Ground-state bootstrap of a soft mode with two components

On the whole of ℝ², with ħ = 1, H = ½(p_x² + p_y²) + V and
  V = −0.25(x² + y²) + 0.5(x² + y²)² − 0.5x²y² − 0.5(x³ − 3xy²).
Bound the ground energy E₀ on both sides.

Bounds, including derived ones, are rounded outwards (lower ones down, upper ones up). Widths and growth factors come from the printed numbers, and keep two significant digits.

Expanded, V = 0.5x⁴ + 0.5x²y² + 0.5y⁴ − 0.5x³ + 1.5xy² − 0.25x² − 0.25y². The ground state is invariant under y → −y. The partial derivatives of V are
  V_x = 2x³ + xy² − 1.5x² + 1.5y² − 0.5x
  V_y = x²y + 2y³ + 3xy − 0.5y
Stationarity, ⟨[H, O]⟩ = 0, gives
  O = xp_x: ⟨p_x²⟩ = 2⟨x⁴⟩ + ⟨x²y²⟩ − 1.5⟨x³⟩ + 1.5⟨xy²⟩ − 0.5⟨x²⟩
  O = yp_y: ⟨p_y²⟩ = ⟨x²y²⟩ + 2⟨y⁴⟩ + 3⟨xy²⟩ − 0.5⟨y²⟩
  O = p_x: 2⟨x³⟩ + ⟨xy²⟩ − 1.5⟨x²⟩ + 1.5⟨y²⟩ − 0.5⟨x⟩ = 0
So E₀ = ⟨ε⟩, with ε = 1.5x⁴ + 1.5x²y² + 1.5y⁴ − 1.25x³ + 3.75xy² − 0.5x² − 0.5y².

Every state has ⟨O†O⟩ ≥ 0, and the ground state also has ⟨O†[H, O]⟩ ≥ 0, as O cannot lower its energy. For O = ∂_x + W, with a polynomial W, these are ⟨P⟩ ≥ 0 and ⟨N⟩ ≥ 0, where
  P = xV_x + W² − W_x, N = ½V_xx − 2WV_x + 0.5|∇W|², and likewise in the other variables.

From below:
  O = ∂_x − 0.1 + 1.1x − 0.5x² + 0.7y²: P₁ = 2.25x⁴ + 0.3x²y² + 0.49y⁴ − 2.6x³ + 3.04xy² + 0.81x² − 0.14y² + 0.78x − 1.09
  O = ∂_y + y + 0.7xy: P₂ = 1.49x²y² + 2y⁴ + 4.4xy² + 0.5y² − 0.7x − 1
  ε − 0.5P₁ − 0.5P₂ = 0.375x⁴ + 0.605x²y² + 0.255y⁴ + 0.05x³ + 0.03xy² − 0.905x² − 0.68y² − 0.04x + 1.045
This equals 0.46 + 0.057x²y² + vᵀGv, where the positive pivots of G's Gaussian elimination show that it is a sum of squares:
  v = (y², x², x, 1), G = [0.255, 0.274, 0.015, −0.34; 0.274, 0.375, 0.025, −0.46; 0.015, 0.025, 0.015, −0.02; −0.34, −0.46, −0.02, 0.585], pivots ≈ 0.26, 0.081, 0.013, 0.012
Hence E₀ ≥ 0.46.

From above:
  O = ∂_x + 2.5x: N₃ = −10x⁴ − 5x²y² + 7.5x³ − 7.5xy² + 5.5x² + 0.5y² − 1.5x + 2.875
  O = ∂_y + 2.4y: N₄ = −4.8x²y² − 9.6y⁴ − 14.4xy² + 0.5x² + 5.4y² + 1.5x + 2.63
  −ε − 0.17N₃ − 0.18N₄ − 0.02V_x = 0.2x⁴ + 0.214x²y² + 0.228y⁴ − 0.065x³ + 0.097xy² − 0.495x² − 0.587y² − 0.005x − 0.96215
This equals −1.49 + vᵀGv:
  v = (y², x², x, 1), G = [0.228, 0.107, 0.0485, −0.2935; 0.107, 0.2, −0.0325, −0.27; 0.0485, −0.0325, 0.045, −0.0025; −0.2935, −0.27, −0.0025, 0.52785], pivots ≈ 0.23, 0.15, 0.014, 0.025
Hence E₀ ≤ 1.49.

Give weight 1 to x and y and weight 2 to each momentum. Both conditions, for all O up to a total weight, and stationarity, for products of two such O, form a semidefinite program in the moments. Its least and greatest ⟨H⟩ bound E₀, and its duals are checked exactly. The width between the bounds is relative to the zero-point energy, E₀ − min V ≈ 1.28.

constraints | free moments | lower | upper | width | seconds
⟨V⟩ with position moments only | 8 | −0.3930 | none | — | 0.02
weight 2, without ⟨O†[H, O]⟩ ≥ 0 | 7 | 0.53 | none | — | 0.02
weight 2 (8 operators) | 10 | 0.53 | 1.44 | 0.71 | 0.04
weight 3 (16 operators) | 20 | 0.869 | 1.01 | 0.11 | 0.08
weight 4 (30 operators) | 30 | 0.88548 | 0.8901 | 0.0036 | 0.2
weight 5 (50 operators) | 48 | 0.88561647 | 0.885629 | 9.8×10⁻⁶ | 0.7
weight 6 (80 operators) | 65 | 0.88561709 | 0.88561718 | 7.0×10⁻⁸ | 2

Trial states give E₀ ≤ 0.934 (Hartree product) and E₀ ≤ 0.88561711 (44 oscillator states a variable). The bootstrap's upper bound passes the first at weight 4.

With constraints left out at weight 4, each bound's distance from the opposite end of the best interval, [0.88561709, 0.88561711], grows by the factor in brackets:

restriction | lower | upper
momenta appear in no product | 0.856 (×220) | 1.40 (×110)
no product of two momenta | 0.8845 (×8.1) | 0.8927 (×1.6)
⟨O†[H, O]⟩ ≥ 0 only to weight 3, stationarity kept | 0.874 (×85) | 1.00 (×26)
⟨O†O⟩ only to weight 3 | 0.8790 (×48) | 0.952 (×15)
no O of weight 4 acts on y | 0.8779 (×56) | 0.951 (×15)

The same constraints bound other means. The further columns are uncertified.

mean of | certified at weight 4 | a loose optimum at weight 2, without ⟨O†[H, O]⟩ ≥ 0 | Hartree product state
x | [−0.0331, −0.0255] | −0.016 | −0.047
x² | [0.3992, 0.4047] | 0.65 | 0.38
y² | [0.4123, 0.4194] | 0.62 | 0.38
x²y² | [0.1654, 0.1678] | 0.27 | 0.14
x⁴ | [0.4343, 0.4393] | 0.53 | 0.38
p_x² | [0.6884, 0.6937] | 0.54 | 0.70

The covariance of x² and y² is in [−0.0044, 0.0033], which leaves its sign open. O = y − 0.32xy − 0.04x²y − 0.07y³ has zero mean, ⟨O[H, O]⟩ ≤ 0.4543 and ⟨O²⟩ ≥ 0.3963, so E₁ − E₀ ≤ 1.147 (diagonalization gives 1.119). The harmonic approximation min V + ½Σω, with min V ≈ −0.393 and ω ≈ 1.66, 2.51, gives 1.692, which is provably too high.